A moment bootstrap for the Hubbard model on the sawtooth chain at n = 3/2

Spin-½ electrons move on an infinite one-dimensional lattice with sites A and B in each cell. Each cell's bonds, with the far end's cell offset in brackets, are of two types:
  α (base): A–A(1), with t = 1
  β (teeth): A–B, B–A(1), with t = 2
Coordination numbers are 4 for A, and 2 for B.

  H = −Σ_bonds t T_ij + Σ_sites U d_i,

with T_ij = Σ_σ (c†_iσ c_jσ + h.c.), n_i = n_i↑ + n_i↓ and d_i = n_i↑ n_i↓. Here U = 1. There are n = 3/2 electrons per site, or 3 per cell, and e is the ground-state energy per site. Which families of operators raise the lower bound on e most?

Bounds on e are rounded outwards (lower ones down, upper ones up). Gaps and percentages come from the rounded bounds.

For any operators O_a, the matrix ⟨O_a† O_b⟩ is positive semidefinite. The expectation values (moments) of a ground state averaged over the symmetries of H obey this. So the least energy of all symmetric moments that do, and that have the given density, is a lower bound, which a sum of squares certifies. Sites are named by position, so B1 is site B of cell 1. The equations of motion
  [c↑(A1), H] = −[c↑(A0) + c↑(A2)] − 2 [c↑(B0) + c↑(B1)] + n↓(A1) c↑(A1),
  [c↑(B0), H] = −2 [c↑(A0) + c↑(A1)] + n↓(B0) c↑(B0)
suggest which O to try.

Positive density matrices on single bonds, kept throughout, give e ≥ −2.02816. At that optimum the amplitudes g = ⟨c†_i↑ c_j↑⟩ around site A have Σg² = 2 × 0.2938² + 2 × 0.2458² ≈ 0.293, above Pauli's limit ⟨n↑⟩(1 − ⟨n↑⟩) = 0.705 × 0.295 ≈ 0.208. Operators are taken from windows: those of radius 0 to 5, counted in bonds, around the site B0 hold 1, 3, 7, 11, 15 and 19 sites. Taking as O every c_i and c†_i in the largest window gives −1.01673. That optimum has Σg² = 2 × 0.130² + 2 × 0.222² ≈ 0.132. The site is empty, spin up, spin down or doubly occupied with probabilities 0, 0.2075, 0.2075 and 0.585, for which Cauchy–Schwarz allows 0.2075(√0 + √0.585)² ≈ 0.121, so no state has these moments. Adding b_iσ = (2n_i,−σ − 1)c_iσ gives −0.98781. With windows of radius 0, 1, 2, 3 and 5 this bound is −2.02816, −1.06156, −0.99862, −0.98986 and −0.98781.

Upper bounds come from trial states. Uncorrelated sites, filled at random so as to minimize just the on-site terms, have energy 0.5. A Hartree–Fock state with no appreciable local spins and about equal densities on equivalent sites gives e ≤ −0.95043. Matrix-product states of bond dimension 16, 40 and 100 give e ≤ −0.95708, −0.95837 and −0.95862. A gap is the distance from a lower bound to −0.95862, relative to the energy 0.5 + 0.95862 = 1.45862 gained over the uncorrelated sites.

Each round now tries every remaining family and keeps the best. One-site operators fill the window of radius 2, and the others that of radius 1, which has 3 bonds. Here a pair i, j is a bond; a triple i, j, k is any three connected sites; ñ_i = n_i − 1; S is the spin. Adjoints and all spin components are included. The 3-site ρ is the density matrix of the sites A0 B0 A1, B0 A1 B1, A0 A1 B1 and A0 A1 A2. A ground state also has ⟨[H, O]⟩ = 0, which is tried for number-conserving O of low degree whose equation needs no new moments. Each entry is the rise of the rounded lower bound, in percent of the distance 0.02919 from −0.98781 to the upper bound, and 0 stands for anything under 0.05.
family | new moments at first | round 1 | round 2 | round 3 | round 4 | round 5 | round 6
{n_i, n_i², S_i, c†_i c_j} | 52 | 14.5 | 0.8 | 1.1 | 1.0 | 0.3 | 0.3
{c_i c_i, c_i c_j} | 18 | 0 | 0 | 0.1 | 0.1 | 0 | 0.3
ñ_i c_j | 103 | 38.3 | 3.3 | 2.5 | kept | kept | kept
S_i c_j | 104 | 53.1 | kept | kept | kept | kept | kept
c†_i c_j c_j | 106 | 4.3 | 1.0 | 1.6 | 3.7 | kept | kept
S_i S_j | 2 | 0 | 0 | 0 | 0 | 0 | 0
ñ_i ñ_j | 2 | 0 | 0 | 0 | 0 | 0 | 0
{c†_i b_j, b†_i b_j} | 26 | 4.3 | 0 | 0 | 0 | 0 | 0
S_i b_j | 104 | 34.7 | 1.1 | 0.6 | 0.7 | 0.3 | 0.3
ñ_i b_j | 103 | 26.2 | 0.3 | 1.2 | 0.5 | 0.3 | 0.4
ñ_i ñ_j c_k | 65 | 0 | 0.1 | 1.1 | 0.3 | 0 | 0.1
3-site ρ | 210 | 37.2 | 3.7 | kept | kept | kept | kept
⟨[H, O]⟩ = 0 | 0 | 0.7 | 0.2 | 0.1 | 0.4 | 0.9 | kept
Once ñ_i c_j is in, the gain from c†_i c_j c_j grows from 1.6% to 3.7%. Once 3-site ρ is in, the gain from ñ_i ñ_j c_k grows from 0.1% to 1.1%. Most of what ñ_i c_j offered in round 1 is also supplied by S_i c_j. Most of what S_i b_j offered in round 1 is also supplied by S_i c_j.

In the ladder each row adds to those above it. The last columns are some uncertified means at one optimum. Sums and limits use their unrounded values.
added | moments | largest matrix | seconds for this solve alone | lower bound | gap | d_i on A | d_i on B | T_ij on α | T_ij on β | S_i·S_j on α | Σg² | its Cauchy–Schwarz limit
bonds only | 22 | 4 | <0.1 | −2.02816 | 73% | 0.447 | 0.604 | 1.175 | 0.983 | −0.080 | 0.293 | 0.191
c_i | 46 | 19 | <0.1 | −1.01673 | 4.0% | 0.585 | 0.415 | −0.520 | 0.888 | −0.026 | 0.132 | 0.121
b_i | 102 | 38 | <0.1 | −0.98781 | 2.0% | 0.572 | 0.449 | −0.434 | 0.858 | −0.125 | 0.116 | 0.148
S_i c_j | 206 | 44 | 0.1 | −0.97231 | 0.94% | 0.583 | 0.482 | −0.479 | 0.872 | −0.063 | 0.124 | 0.154
3-site ρ | 392 | 44 | 0.3 | −0.97123 | 0.86% | 0.587 | 0.483 | −0.488 | 0.875 | −0.047 | 0.125 | 0.157
ñ_i c_j | 472 | 50 | 0.4 | −0.97051 | 0.82% | 0.587 | 0.484 | −0.488 | 0.875 | −0.042 | 0.125 | 0.157
c†_i c_j c_j | 552 | 56 | 0.5 | −0.96943 | 0.74% | 0.589 | 0.484 | −0.487 | 0.875 | −0.039 | 0.125 | 0.158
⟨[H, O]⟩ = 0 | 552 | 56 | 0.4 | −0.96918 | 0.72% | 0.589 | 0.484 | −0.488 | 0.875 | −0.037 | 0.126 | 0.159
ñ_i b_j | 632 | 62 | 0.8 | −0.96906 | 0.72% | 0.590 | 0.484 | −0.489 | 0.875 | −0.036 | 0.126 | 0.159
all the others at once | 810 | 71 | 1 | −0.96882 | 0.70% | 0.590 | 0.484 | −0.491 | 0.876 | −0.037 | 0.126 | 0.160

From the bound −0.96906 after round 6, leaving out c_i costs 0.02952; b_i costs 0.00305; S_i c_j costs 0.00248; c†_i c_j c_j costs 0.00119; ñ_i c_j costs 0.00116; 3-site ρ costs 0.00107; ⟨[H, O]⟩ = 0 costs 0.00027; ñ_i b_j costs 0.00012.

The gap 0.01020 of the best bound splits among the terms of H by the difference of their uncertified means:
term | coefficient per site | mean in the bound | in the best trial state | part of the gap
d_i on A | 0.5 | 0.5905 | 0.6034 | 0.0065
d_i on B | 0.5 | 0.4844 | 0.4936 | 0.0046
T_ij on α bonds | −0.5 | −0.4908 | −0.4973 | 0.0033
T_ij on β bonds | −2 | 0.8758 | 0.8779 | −0.0042

Result: −0.96882 ≤ e ≤ −0.95862, a gap of 0.70%.